Raising a lower bound with T1 and T2 operators, a few at a time: 9 electrons in 6 orbitals of OF at 2.70 Å

OF, with its nuclei 2.70 Å apart along z. We keep 9 electrons in 6 localized ROHF/cc-pVTZ orbitals of the doublet, and freeze the other 8. Filled in the mean field: 1 = σ(O–F), 2 = s(O), 3 = px(F), 4 = px(O). Half filled: 5 = py(O). Empty: 6 = σ*(O–F).

Let a_p and b_p remove an up and a down electron from orbital p, and E_pq = a_p†a_q + b_p†b_q. Then H = Σ h_pq E_pq + ½ Σ (pq|rs) (E_pq E_rs − δ_qr E_ps) is defined by these rounded integrals, with h_pq = h_qp and (pq|rs) = (qp|rs) = (rs|pq). Any others are set to zero. That can drop small repulsion integrals, apart from their mean field, which we add to h. With that and the rounding, this H is only a model of the active space. Energies are in millihartree.
h11 = −3954, h22 = −5443, h33 = −3597, h44 = −4816, h55 = −4874, h66 = −4388, h12 = −61, h16 = −515, h26 = −84, h34 = 3
(11|11) = 524, (11|22) = 396, (11|33) = 562, (11|44) = 381, (11|55) = 385, (11|66) = 496, (22|22) = 813, (22|33) = 192, (22|44) = 791, (22|55) = 804, (22|66) = 568, (33|33) = 908, (33|44) = 191, (33|55) = 191, (33|66) = 438, (44|44) = 829, (44|55) = 759, (44|66) = 541, (55|55) = 861, (55|66) = 549, (66|66) = 555
(12|12) = 52, (13|13) = 26, (14|14) = 13, (15|15) = 14, (16|16) = 279, (24|24) = 162, (25|25) = 164, (26|26) = 100, (36|36) = 18, (45|45) = 42, (46|46) = 26, (56|56) = 27
(11|12) = 13, (11|16) = −98, (11|26) = 22, (22|12) = −7, (22|16) = 265, (22|26) = −8, (22|34) = −2, (33|12) = 10, (33|16) = −290, (33|26) = 23, (44|16) = 246, (44|26) = 2, (44|34) = −2, (55|16) = 251, (55|26) = 2, (55|34) = −2, (66|12) = 7, (66|16) = 48, (66|26) = 14
(12|16) = −2, (12|26) = 72, (13|36) = −21, (14|24) = 2, (14|46) = 19, (15|25) = 2, (15|56) = 19, (16|26) = −7, (24|46) = 4, (25|56) = 4

E₀ is the lowest energy of this finite-basis H for 9 electrons with total spin 1/2. ⟨H⟩ is linear in the moments γ_pq = ⟨E_pq⟩ and Γ(pq|rs) = ⟨E_pq E_rs⟩ − δ_qr γ_ps, the spin-free one- and two-electron reduced density matrices (RDMs). As H is real, we can take the state to be real, with γ_pq = γ_qp and Γ(pq|rs) = Γ(rs|pq) = Γ(qp|sr). Minimizing ⟨H⟩ over all values of the moments that meet a chosen set of necessary conditions is a semidefinite program, and gives a lower bound (the variational 2-RDM method, or bootstrap).

Our operators are the excitations E_pq, the triplet excitations M_pq = √6 b_p†a_q, the singlet pairs S_pq = b_q a_p + b_p a_q, the triplet pairs T_pq = √6 a_q a_p, the hole pairs S† and T†, and c_p = √2 a_p and c†. The square roots only clear fractions. Averaging a state over all directions of its spin leaves γ and Γ unchanged, so we always do so, for trial states too. Then γ and Γ determine the averages of our operators' products, through ⟨a_p†a_q⟩ = γ_pq/2, ⟨a_p†b_r†b_s a_q⟩ = [2Γ(pq|rs) + Γ(ps|rq)]/6 and ⟨a_p†a_r†a_s a_q⟩ = [Γ(pq|rs) − Γ(ps|rq)]/6, and the same with a and b exchanged.

The N-representability conditions that we impose are:
- Sum rules, two for the number of electrons and one for the total spin: Σ γ_pp = 9, Σ_r Γ(pq|rr) = 8γ_pq and Σ Γ(pq|qp) = −24.
- The square O†O has ⟨O†O⟩ ≥ 0 for every real combination O of the operators in a chosen basis, so that their moment matrix ⟨A†B⟩ is positive semidefinite. It has a block for each type of operator, and the constant 1 counts as type E. Complete blocks give the P (S, T), Q (S†, T†) and G (E, M) conditions.

For a cubic operator O, the three-body terms cancel in the anticommutator {O†, O} = O†O + OO†, which we take as its square. So ⟨{O†, O}⟩ ≥ 0 is one more condition on the same moments (Erdahl). Cubic operators in the basis get blocks of their own, with entries ⟨{A†, B}⟩. The blocks Ec and Ma hold the products E_pq c_r (spin 1/2) and M_pq a_r (spin 3/2), and if complete they give the T2 condition. Sc and Ta hold S_pq c_r (spin 1/2) and T_pq a_r (spin 3/2), and give T1. Not all are independent, as S_pq c_r + S_qr c_p + S_rp c_q = 0. As in the T2′ condition, block Ec can also take linear operators L′ and L″, through ⟨(O + L′)†(O + L′) + (O + L″)(O + L″)†⟩ ≥ 0. We still write this as ⟨{O†, O}⟩, counting L′ and L″ among O's terms and marking them, as in c1′ and c1″.

This H is small enough to diagonalize, so we do that first. To make a trial state, we take the main kets of the exact lowest state, and optimize and round their amplitudes. This trial state, which we don't normalize, gives an upper bound. In its kets, pq creates the singlet pair a_p†b_q† + a_q†b_p†, pp creates a_p†b_p†, and a lone p creates a_p†.
ψ = 500|14 22 33 66 5⟩ − 436|11 22 33 46 5⟩ + 245|22 33 45 66 1⟩ − 214|11 22 33 45 6⟩ + 6|11 22 36 44 5⟩ − 5|11 24 33 66 5⟩ + 4|11 25 33 66 4⟩
Its energy is U ≈ −24062.910. The orbitals hold 1.43, 2.00, 2.00, 1.00, 1.00 and 1.57 electrons. By the gap we mean U minus the lower bound, and by a gain or loss a rise or fall of the lower bound. We also use E₀ to judge our progress and decide when to stop.

We start with every linear and quadratic operator in the basis. The bound is then −24064.006.

At each step we look for single operators or small groups that would rule out the current minimizer, and shortlist them, mainly by cheap estimates that use ψ. We try each candidate by solving again, and keep the one that raises the bound most per operator. Those that we show or work through are picked afterwards: the winner, and a sample that favours large gains and violations. Choices are made before rounding, and ties or very near ties are broken arbitrarily. Gains, losses and computed bounds follow from the rounded gaps, so a very small gain or loss shows as zero. Moments, matrix entries, weights and other diagnostics are each rounded from unrounded values, so they can disagree in the last digits, or show as zero when small. Numbers are computed in floating point unless they are called proved. Proved bounds are rounded outwards, and the windows between them come from the printed numbers. By the minimizer we mean the optimal moments, taken near their analytic centre if they aren't unique.

If a square averages to −v at the minimizer, forcing it up to zero should raise the bound by about kv²/2, where k is its stiffness. A new operator often gains more than that, since it allows other squares too. One extra solve gives the stiffness of every square: 1/k = gᵀ(∇²Φ)⁻¹g, where g is the gradient of that average with respect to the independent moments, and Φ = −μ Σ log det is the interior-point solver's barrier, summed over the blocks and scalar inequalities, at the central path's point with μ = gap/200.

Step 1. The gap is 1.096. We try 12 candidates, and show 5.
add | lowest eigenvector of the enlarged matrix | eigenvalue −v | eigenvector's square in ψ | k | kv²/2 | gain
M11a4, M54a5 | M11a4 − 0.2 M54a5 | −0.14 | 0.22 | 28 | 0.27 | 0.162
M11a4, M54a5, M61a4 | 0.9 M11a4 − 0.3 M54a5 − 0.2 M61a4 | −0.15 | 0.21 | 21 | 0.24 | 0.197
M11a4, M54a5, M64a6 | M11a4 − 0.3 M54a5 − 0.2 M64a6 | −0.15 | 0.16 | 35 | 0.39 | 0.327
M11a5, M44a5, M65a6 | 0.8 M11a5 + 0.4 M44a5 − 0.4 M65a6 | −0.10 | 0.091 | 36 | 0.18 | 0.305
S45c1, S45c6, S46c5 | 0.8 S45c6 − 0.6 S45c1 + 0.2 S46c5 | −0.030 | 0.065 | 13 | 0.006 | 0.006
We keep M11a4, M54a5 and M64a6.

The dual solution is a certificate: it writes ⟨H⟩ as the bound plus nonnegative terms, such as weighted squares. A term's slack is its value in ψ, so the slacks add up to the gap and show where the bound, or ψ, falls short. In a tight certificate, an operator's square can therefore have a large weight only if the operator nearly annihilates ψ. A certificate's split into squares isn't unique, so squares that we quote in different places can come from different splits.

Step 2. The gap is 0.769. We try 24 candidates, and show 7.
Terms with most slack, taking at most one from each block: the square of M11a4 − 0.33 M54a5 − 0.28 M64a6 with weight 2.9 has 0.35; the square of S25† + 0.93 S56† + 0.73 S15† with weight 28 has 0.22; the square of E33 + 0.68 E11 − 0.53 E16 − 4.17 + … with weight 281 has 0.09.
The minimizer has γ66 = 1.53 (1.57 in ψ). For A = E65c5,
⟨{A†, A}⟩ = γ66 + Γ(55|55) − Γ(55|66) = −0.0037
So O = A has ⟨{O†, O}⟩ = −0.0037, against 0 in ψ.
Adding E65c5 would give the enlarged matrix the lowest eigenvalue −0.0037, whose eigenvector's square has stiffness 190, which suggests a gain of 0.001. It gains 0.003.
Other candidates:
add | eigenvector | −v | in ψ | k | kv²/2 | gain
M11a5, M44a5, M65a6 | 0.9 M11a5 + 0.4 M44a5 − 0.3 M65a6 | −0.029 | 0.080 | 47 | 0.020 | 0.032
M14a6 | 0.9 M11a4 − 0.3 M54a5 + 0.3 M14a6 − 0.2 M64a6 | −0.026 | 0.11 | 52 | 0.018 | 0.045
M14a6, M61a4 | 0.7 M11a4 + 0.4 M14a6 − 0.4 M61a4 − 0.4 M54a5 + … | −0.086 | 0.057 | 4.8 | 0.018 | 0.091
M33a4 | 0.8 M11a4 + 0.5 M33a4 − 0.3 M54a5 − 0.2 M64a6 | −0.0085 | 0.075 | 120 | 0.004 | 0.018
M61a3 | 0.9 M11a4 − 0.3 M54a5 − 0.3 M64a6 − 0.06 M61a3 | −0.0045 | 0.11 | 640 | 0.006 | 0.011
M61a4 | 0.9 M11a4 − 0.3 M54a5 − 0.3 M61a4 − 0.2 M64a6 | −0.025 | 0.11 | 58 | 0.018 | 0.059
We keep M61a4, which takes two electrons from σ(O–F) and px(O) and puts one into σ*(O–F).

Step 3. The gap is 0.710. We try 23 candidates, and show 10.
Slack in each block or other part of the certificate, leaving out any that rounds to zero: E 0.10, M 0.01, S† 0.22, T† 0.04, Ma 0.34.
The minimizer has γ11 = 1.443 (1.432 in ψ). For A = S55c1,
⟨{A†, A}⟩ = 8 − 4γ11 − 8γ55 + 4Γ(11|55) + 4Γ(55|55) = −0.0044
So O = A has ⟨{O†, O}⟩ = −0.0044, against 0 in ψ.
Adding S55c1 would give eigenvalue −0.0044 and stiffness 8.1, so we expect less than 0.001. It gains 0.000.
Other candidates:
add | eigenvector | −v | in ψ | k | kv²/2 | gain
E65c5 | E65c5 | −0.0036 | 0 | 150 | 0.001 | 0.002
M11a3 | 0.9 M11a4 − 0.3 M54a5 − 0.3 M64a6 + 0.06 M11a3 + … | −0.0058 | 0.083 | 690 | 0.012 | 0.017
M13a6, M14a6, M33a4 | 0.7 M11a4 + 0.4 M33a4 − 0.4 M54a5 + 0.2 M14a6 + … | −0.034 | 0.056 | 41 | 0.024 | 0.122
M14a6 | 0.8 M11a4 − 0.4 M54a5 + 0.3 M14a6 − 0.3 M61a4 + … | −0.020 | 0.060 | 17 | 0.003 | 0.032
M14a6, M33a4, M63a6 | 0.7 M11a4 + 0.4 M33a4 − 0.4 M54a5 + 0.2 M14a6 + … | −0.033 | 0.052 | 47 | 0.026 | 0.119
M21a3 | 0.7 M11a4 − 0.6 M21a3 − 0.3 M54a5 − 0.3 M64a6 + … | −0.0012 | 0.051 | 3000 | 0.002 | 0.008
M33a4 | 0.8 M11a4 + 0.5 M33a4 − 0.3 M64a6 − 0.3 M54a5 + … | −0.022 | 0.049 | 130 | 0.031 | 0.053
M61a3 | 0.9 M11a4 − 0.3 M54a5 − 0.3 M64a6 − 0.07 M61a3 + … | −0.0055 | 0.083 | 750 | 0.011 | 0.017
M63a6 | 0.9 M11a4 − 0.3 M54a5 − 0.3 M64a6 + 0.04 M63a6 + … | −0.0022 | 0.074 | 1100 | 0.003 | 0.009
We keep M33a4, which takes two electrons from px(F) and px(O) and puts one into px(F).

Step 4. The gap is 0.657. We try 24 candidates, and show 6.
The minimizer has Γ(11|16) = 0.471 (0.495 in ψ; coefficient −196 in ⟨H⟩, counting every term with this moment) and Γ(15|51) = −0.12 (−0.16 in ψ; coefficient 14 in ⟨H⟩). For A = M11a4, B = M14a6, C = M54a5 and D = M61a4,
⟨{A†, A}⟩ = 3γ11 − 3Γ(11|11) − Γ(11|44) − 2Γ(14|41) = 0.433
⟨{A†, B}⟩ = 3Γ(11|16) + Γ(14|46) − Γ(16|44) = 0.192, ⟨{B†, B}⟩ = 3γ11 − 2Γ(11|44) − 2Γ(11|66) − Γ(14|41) − Γ(16|61) + Γ(44|66) − Γ(46|64) = 0.457
⟨{A†, C}⟩ = Γ(11|55) + 2Γ(15|51) = 1.183, ⟨{B†, C}⟩ = −2Γ(15|56) − Γ(16|55) = 0.913, ⟨{C†, C}⟩ = 3γ55 − Γ(44|55) − 2Γ(45|54) − 3Γ(55|55) = 3.933
⟨{A†, D}⟩ = 3γ16 − 3Γ(11|16) − Γ(14|46) − 2Γ(16|44) = −0.193, ⟨{B†, D}⟩ = 3Γ(16|16) = −0.054, ⟨{C†, D}⟩ = 2Γ(15|56) + Γ(16|55) = −0.913, ⟨{D†, D}⟩ = 3γ66 + Γ(11|44) − 2Γ(11|66) − Γ(14|41) − Γ(16|61) − 2Γ(44|66) − Γ(46|64) = 0.527
So O = A + 0.6B − 0.6C − 0.54D has ⟨{O†, O}⟩ = −0.028, against 0.18 in ψ.
Adding M14a6 would give eigenvalue −0.035 and stiffness 11, so we expect 0.007. It gains 0.063.
Other candidates:
add | eigenvector | −v | in ψ | k | kv²/2 | gain
E65c5 | E65c5 | −0.0058 | 0 | 120 | 0.002 | 0.004
M11a5, M44a5, M65a6 | 0.9 M11a5 − 0.4 M65a6 + 0.4 M44a5 | −0.022 | 0.066 | 36 | 0.009 | 0.015
S55c1 | S55c1 | −0.0084 | 0 | 6.3 | <0.001 | 0.000
T13a5, T14a5, T45a6 | 0.8 T14a5 − 0.6 T45a6 − 0.016 T13a5 | −0.0044 | 0.0057 | 14 | <0.001 | 0.000
T14a5, T45a6 | 0.8 T14a5 − 0.6 T45a6 | −0.0040 | 0.0054 | 14 | <0.001 | 0.000
We keep M14a6, which takes two electrons from px(O) and σ*(O–F) and puts one into σ(O–F). The new certificate has M14a6 in the square of M11a4 + 0.61 M33a4 − 0.42 M54a5 + 0.14 M14a6 + …, with weight 4.0.

Step 5. The gap is 0.594. We try 22 candidates, and show 4.
Gains from some candidates: E11c1, E15c5, E55c1, E66c1 and c1′ → 0.000; M11a5, M15a6, M44a5, M61a5 and M65a6 → 0.130; M11a5, M15a6, M44a5 and M65a6 → 0.068; M11a5, M44a5 and M65a6 → 0.039.
A larger group can help where its members can't. So when progress is slow, we may also add many of a block's operators at once, and repeatedly drop those that the certificate needs least. Of the groups along the way that are small enough for one step (never over 14) and keep over 15% of the gain that the pruning starts with, we take the one that gains most per operator. Blocks that are hardly violated or lack fewer than four operators are left out. A dash means that the operators added gain too little to be worth pruning, or that pruning left no such group. In blocks Ec, Ma and Sc the pruning starts from only 64 of the missing operators.
block | lowest eigenvalue if complete | missing operators | gain from all | group left by pruning | its gain | per operator
Ec | −0.072 | 228 | 0.568 | E11c1, E16c1, E22c6, E33c1, E41c4, E44c1, E46c4, E51c5, E55c1, E56c5, E61c1 | 0.412 | 0.037
Ma | −0.060 | 84 | 0.334 | M11a5, M15a6, M33a5, M44a5, M61a5, M65a6 | 0.315 | 0.053
Sc | −0.0057 | 90 | 0.001 | – | – | –
We keep M11a5, M15a6, M33a5, M44a5, M61a5 and M65a6.

Step 6. The gap is 0.279. We try 21 candidates, and show 3.
Slack by part: E 0.018, M 0.011, S† 0.035, T† 0.025, Ma 0.190.
Gains from some candidates: E15c5 → 0.009; M31a6 → 0.001; S55c6 → 0.005.
We again add many operators at once and prune them. In blocks Ec, Ma and Sc the pruning starts from only 64 of the missing operators.
block | lowest eigenvalue if complete | missing operators | gain from all | group left by pruning | its gain | per operator
Ec | −0.038 | 228 | 0.253 | E11c1, E11c6, E16c1, E16c6, E33c1, E33c6, E41c4, E44c1, E46c4, E51c5, E55c1, E56c5, E61c1 | 0.180 | 0.014
Ma | −0.0021 | 78 | 0.019 | – | – | –
Sc | −0.029 | 90 | 0.006 | – | – | –
We keep E11c1, E11c6, E16c1, E16c6, E33c1, E33c6, E41c4, E44c1, E46c4, E51c5, E55c1, E56c5 and E61c1.

Step 7. The gap is 0.099. We try 29 candidates, and show 7.
Slack by part: E 0.008, M 0.016, S† 0.026, T† 0.027, Ec 0.007, Ma 0.015.
The minimizer has Γ(36|63) = −1.553 (−1.568 in ψ; coefficient 18 in ⟨H⟩) and Γ(11|66) = 1.992 (2.000 in ψ). For A = M31a6, B = M14a6, C = M61a4 and D = M54a5,
⟨{A†, A}⟩ = 3γ33 − 2Γ(11|33) + Γ(11|66) − Γ(13|31) − Γ(16|61) − 2Γ(33|66) − Γ(36|63) = 0.00198
⟨{A†, B}⟩ = −3Γ(13|14) = 0.0064, ⟨{B†, B}⟩ = 3γ11 − 2Γ(11|44) − 2Γ(11|66) − Γ(14|41) − Γ(16|61) + Γ(44|66) − Γ(46|64) = 0.457
⟨{A†, C}⟩ = −3Γ(36|46) = −0.0076, ⟨{B†, C}⟩ = 3Γ(16|16) = −0.0092, ⟨{C†, C}⟩ = 3γ66 + Γ(11|44) − 2Γ(11|66) − Γ(14|41) − Γ(16|61) − 2Γ(44|66) − Γ(46|64) = 0.449
⟨{A†, D}⟩ = 0, ⟨{B†, D}⟩ = −2Γ(15|56) − Γ(16|55) = 0.918, ⟨{C†, D}⟩ = 2Γ(15|56) + Γ(16|55) = −0.918, ⟨{D†, D}⟩ = 3γ55 − Γ(44|55) − 2Γ(45|54) − 3Γ(55|55) = 3.974
So O = A − 0.18B + 0.18C + 0.08D has ⟨{O†, O}⟩ = −0.00055, against 0.00081 in ψ.
Adding M31a6 would give eigenvalue −0.0029 and stiffness 15, so we expect less than 0.001. It gains 0.001.
Other candidates:
add | eigenvector | −v | in ψ | k | kv²/2 | gain
E44c6 | 0.6 E16c1 − 0.5 E11c1 + 0.3 E55c1 + 0.08 E44c6 + … | −0.00011 | 0.00023 | 110000 | 0.001 | 0.003
E46c3 | 0.6 E16c1 − 0.5 E11c1 + 0.3 E55c1 + 0.011 E46c3 + … | −0.00022 | 0.00058 | 99000 | 0.002 | 0.005
c6′ | 0.6 E16c1 − 0.4 E11c1 − 0.4 E33c1 + 0.2 c6′ + … | −0.00029 | 0.00018 | 69000 | 0.003 | 0.007
c2″ | 0.7 c2″ − 0.4 E16c1 + 0.4 E11c1 − 0.2 E55c1 + … | −0.0014 | 0.00012 | 28000 | 0.027 | 0.027
M11a3, M13a6, M31a6 | 0.7 M31a6 − 0.4 M33a4 + 0.3 M61a4 − 0.3 M14a6 + … | −0.0048 | 0.0043 | 15 | <0.001 | 0.002
M43a5 | 0.7 M33a5 + 0.5 M11a5 − 0.4 M65a6 + 0.008 M43a5 + … | −0.00012 | 0.0010 | 180000 | 0.001 | 0.002
We keep c2″.

With 26 operators added, the bound is −24062.982 and the gap is 0.072. We stop here, because little is left to gain in this way.

To judge what completing one block would gain, we can add up kv²/2 over the negative eigenvectors that it would have at the last minimizer:
block | lowest eigenvalue | Σ kv²/2 | gain
Ec | −0.0090 | 0.020 | 0.046
Ma | −0.0053 | 0.006 | 0.008
Sc | 0 | 0 | 0.000
Ta | 0.025 | 0 | 0.000
Completing every cubic block would leave a gap of 0.024.

To see which of the first 6 choices still matter, we take each out of the final basis in turn:
operators | gain when added | loss if removed now
M11a4, M54a5, M64a6 | 0.327 | 0.000
M61a4 | 0.059 | 0.000
M33a4 | 0.053 | 0.000
M14a6 | 0.063 | 0.000
M11a5, M15a6, M33a5, M44a5, M61a5, M65a6 | 0.315 | 0.131
E11c1, E11c6, E16c1, E16c6, E33c1, E33c6, E41c4, E44c1, E46c4, E51c5, E55c1, E56c5, E61c1 | 0.180 | 0.207

Call an orbital full if it holds over 1.5 electrons in ψ, empty if under 0.5, and otherwise half-full. This is what the bound loses when a whole class of operators is taken out of the basis, leaving aside the constant and any linear operators:
block | takes electrons from | puts them into | operators | loss
Ec | half-full, half-full | half-full | 5 | 0.207
Ec | full, half-full | half-full | 4 | 0.207
Ec | full, full | half-full | 1 | 0.087
Ec | full, half-full | full | 1 | 0.097
Ec | full, full | full | 1 | 0.072
Ec | half-full, half-full | full | 1 | 0.030
Ma | half-full, half-full | half-full | 4 | 0.149
Ma | full, half-full | half-full | 2 | 0.037
Ma | full, half-full | full | 4 | 0.164
Ma | half-full, half-full | full | 2 | 0.037

The sum-of-squares certificate for the conditions that we chose, rounded to rational numbers and verified in exact arithmetic, proves E₀ ≥ −24062.982. These are some of its main squares:
weight | operator | slack
327 | E33 + 0.69 E11 − 0.54 E16 − 3.91 + … | 0.003
29 | E21 + 0.37 E26 + 0.19 E11 − 0.88 + … | 0.003
18 | S46† + 0.87 S14† + 0.05 S36† | <0.0001
16 | S56† + 0.87 S15† | 0.001
12 | c2″ − 0.99 E16c1 + 0.82 E11c1 − 0.51 E55c1 + … | 0.008
7.8 | M33a5 + 0.72 M11a5 − 0.64 M65a6 + 0.45 M44a5 + … | 0.016
Since E21 puts an electron into the nearly full s(O), it nearly annihilates ψ, and its square averages to only 0.0002 there.
The operator S46† + 0.9 S14† puts an electron into the combination of orbitals φ6 + 0.9φ1 (where φ_p is orbital p), which already holds 2.00 electrons. So its square averages to only 0.0007 in ψ, against 0.66 for S46† alone.
The operator S56† + 0.9 S15† puts an electron into the combination of orbitals φ6 + 0.9φ1, which already holds 2.00 electrons. So its square averages to only 0.0007 in ψ, against 0.64 for S56† alone.

With the trial state, we have proved −24062.982 ≤ E₀ ≤ −24062.909, a window of 0.073. Our earlier diagonalization gave E₀ ≈ −24062.921, so the lower bound is off by 0.061 and the upper by 0.012.